Consistent marginals for the spin-½ Heisenberg comb with a field along z

Each cell n ∈ ℤ has spins aₙ and bₙ of length ½ (ħ = 1), and

H = Σₙ [aₙ·aₙ₊₁ + 0.25 aₙ·bₙ − 0.5 (aᶻₙ + bᶻₙ)].

Bound the ground-state energy per cell, e, by requiring a cluster's density matrix to look translation invariant.

Gaps and percentages come from the printed, rounded numbers, unless stated otherwise.

On the consecutive sites a₁, b₁, a₂, b₂, a₃ (written a₁…a₃), sharing each term equally among its copies gives

K = (1/2) (a₁·a₂ + a₂·a₃) + (1/8) (a₁·b₁ + a₂·b₂) − (1/6) (aᶻ₁ + aᶻ₂ + aᶻ₃) − (1/4) (bᶻ₁ + bᶻ₂),

whose translates add up to H. The lowest sectors of K begin at −0.474 for total Sᶻ = −½ (10 states), −0.708 for ½ (10) and −0.8279 for 3/2 (5). So e ≥ −0.8279 (bounds are verified and rounded outwards). Averaged over translations, the true state has the same reduced density matrix (marginal) on a₁b₁a₂ and a₂b₂a₃, and minimizing ⟨K⟩ under that condition raises the bound to −0.7664. To see what matters, each row below requires one more operator to have the same mean on all its copies in the cluster. Each was picked for its gain and simplicity, from up to 13 tried at that step.

operator | copies' means in the previous optimal density matrix | e ≥ | part of the full gain so far
aᶻₙ | 0.32, −0.18, 0.36 | −0.7681 | 97%
aᶻₙbᶻₙ | 0.019, 0.025 | −0.7673 | 99%

The multipliers of these conditions add terms that cancel between translates. Rounded, they give the certificate

K′ = 0.5 a₁·a₂ + 0.5 a₂·a₃ + 0.125 a₁·b₁ + 0.125 a₂·b₂ − 0.45 aᶻ₂ − 0.05 aᶻ₃ − 0.25 bᶻ₁ − 0.25 bᶻ₂ − 0.3 aᶻ₁bᶻ₁ + 0.3 aᶻ₂bᶻ₂.

On ↑↑↑↑↓, ↑↑↑↓↑, ↑↑↓↑↑, ↑↓↑↑↑, ↓↑↑↑↑ the matrix is [[−0.3875, 0, 0.25, 0, 0], [0, −0.15, 0.0625, 0, 0], [0.25, 0.0625, −0.45, 0, 0.25], [0, 0, 0, 0.15, 0.0625], [0, 0, 0.25, 0.0625, −0.35]]. The lowest sectors of K′ begin at −0.653 for total Sᶻ = −½, −0.763 for ½ and −0.77002 for 3/2. So e ≥ −0.7701. The last row's −0.7673 uses the multipliers before rounding, and the full −0.7664 uses all the conditions, in separate certificates.

On a₁…a₄, equal shares give −0.7982, and equal marginals on a₁…a₃ and a₂…a₄ give −0.7564.

operator | copies' means in the previous optimal density matrix | e ≥ | part of the full gain so far | lost if only this row is dropped (from unrounded values)
aₙ·aₙ₊₁ | −0.67, −0.26, −0.67 | −0.7658 | 78% | 89%
aᶻₙ | −0.13, 0.09, −0.10, 0.20 | −0.7597 | 92% | 9%
aᶻₙbᶻₙ | −0.008, 0.004, 0.002 | −0.7585 | 95% | 5%
bˣₙaˣₙ₊₁ + bʸₙaʸₙ₊₁ | 0.039, 0.049, 0.076 | −0.7575 | 97% | 2%
aˣₙbˣₙ₊₁ + aʸₙbʸₙ₊₁ | 0.067, 0.036 | −0.7569 | 99% | 1%

Rounded, the multipliers of these conditions give

K″ = 0.325 a₁·a₂ + 0.5 a₂·a₃ + 0.175 a₃·a₄ + 0.085 a₁·b₁ + 0.08 a₂·b₂ + 0.085 a₃·b₃ + 0.135 aᶻ₁ − 0.34 aᶻ₂ − 0.21 aᶻ₃ − 0.085 aᶻ₄ − 0.165 bᶻ₁ − 0.17 bᶻ₂ − 0.165 bᶻ₃ − 0.54 aᶻ₁bᶻ₁ + 0.395 aᶻ₂bᶻ₂ + 0.145 aᶻ₃bᶻ₃ − 0.04 (bˣ₁aˣ₂ + bʸ₁aʸ₂) − 0.005 (bˣ₂aˣ₃ + bʸ₂aʸ₃) + 0.045 (bˣ₃aˣ₄ + bʸ₃aʸ₄) + 0.035 (aˣ₁bˣ₂ + aʸ₁bʸ₂) − 0.035 (aˣ₂bˣ₃ + aʸ₂bʸ₃).

The lowest sectors of K″ begin at −0.7597 for total Sᶻ = ½, −0.757 for 3/2 and −0.757 for 5/2. So e ≥ −0.7597. The last row's −0.7569 uses the multipliers before rounding, and the full −0.7564 uses all the conditions, in separate certificates.

Matrix-product states of bond dimension χ give e ≤ −0.693 (χ = 2), −0.705 (χ = 4) and −0.707 (χ = 8 to 32). The best product state found has −0.525, so the correlation energy is about 0.182. The table's three lower bounds impose no condition, equal means for the terms of H, and equal marginals. The gap from the third to −0.707 is given relative to the correlation energy.

best cluster tried of each length | states | no condition | terms of H | marginals | gap | time
a₁b₁a₂ | 8 | −1.012 | −1.007 | −1.007 | 165% | 0.4 s
a₁…b₂ | 16 | −1.004 | −1.004 | −1.004 | 163% | 0.04 s
a₁…a₃ | 32 | −0.8279 | −0.768 | −0.7664 | 33% | 0.06 s
a₁…b₃ | 64 | −0.815 | −0.767 | −0.7653 | 32% | 0.08 s
a₁…a₄ | 128 | −0.7982 | −0.7582 | −0.7564 | 27% | 0.2 s
a₁…b₄ | 256 | −0.796 | −0.7581 | −0.7564 | 27% | 0.4 s
a₁…a₅ | 512 | −0.780 | −0.734 | −0.730 | 13% | 3 s

Hence −0.730 ≤ e ≤ −0.707. The lower bound comes from the marginals on a₁…a₅, by a separate certificate that is not printed. On a₁…a₅, operators outside H close 15% of the gap left at −0.734.

uncertified mean | optimum on 5 spins | on 9 | trial state
aₙ·aₙ₊₁ | −0.486 | −0.450 | −0.431
aₙ·bₙ | −0.020 | −0.023 | −0.033
aᶻₙ | 0.057 | 0.053 | 0.044
bᶻₙ | 0.494 | 0.494 | 0.493
aᶻₙbᶻₙ | 0.026 | 0.024 | 0.019

The optimum has entropy 0.93 bits on a₁…a₃ but 1.20 on a₁b₁a₂, a drop that no translation-invariant state can have. On a₁…a₅ the drop is 0.35 bits.

With coefficient g on O = aᶻₙ + bᶻₙ, equal marginals within a₁…b₄ and freshly optimized trial states with χ ≤ 16 give:

g | e ≥ | e ≤ | product state | gap | ⟨O⟩ at the optimum | in the trial state
−0.25 | −0.632 | −0.578 | −0.392 | 29% | 0.500 | 0.496
−0.5 | −0.7564 | −0.707 | −0.525 | 27% | 0.500 | 0.537
−0.75 | −0.884 | −0.846 | −0.679 | 23% | 0.537 | 0.572
−1 | −1.025 | −0.993 | −0.849 | 22% | 0.590 | 0.609
−1.5 | −1.348 | −1.319 | −1.238 | 36% | 0.712 | 0.698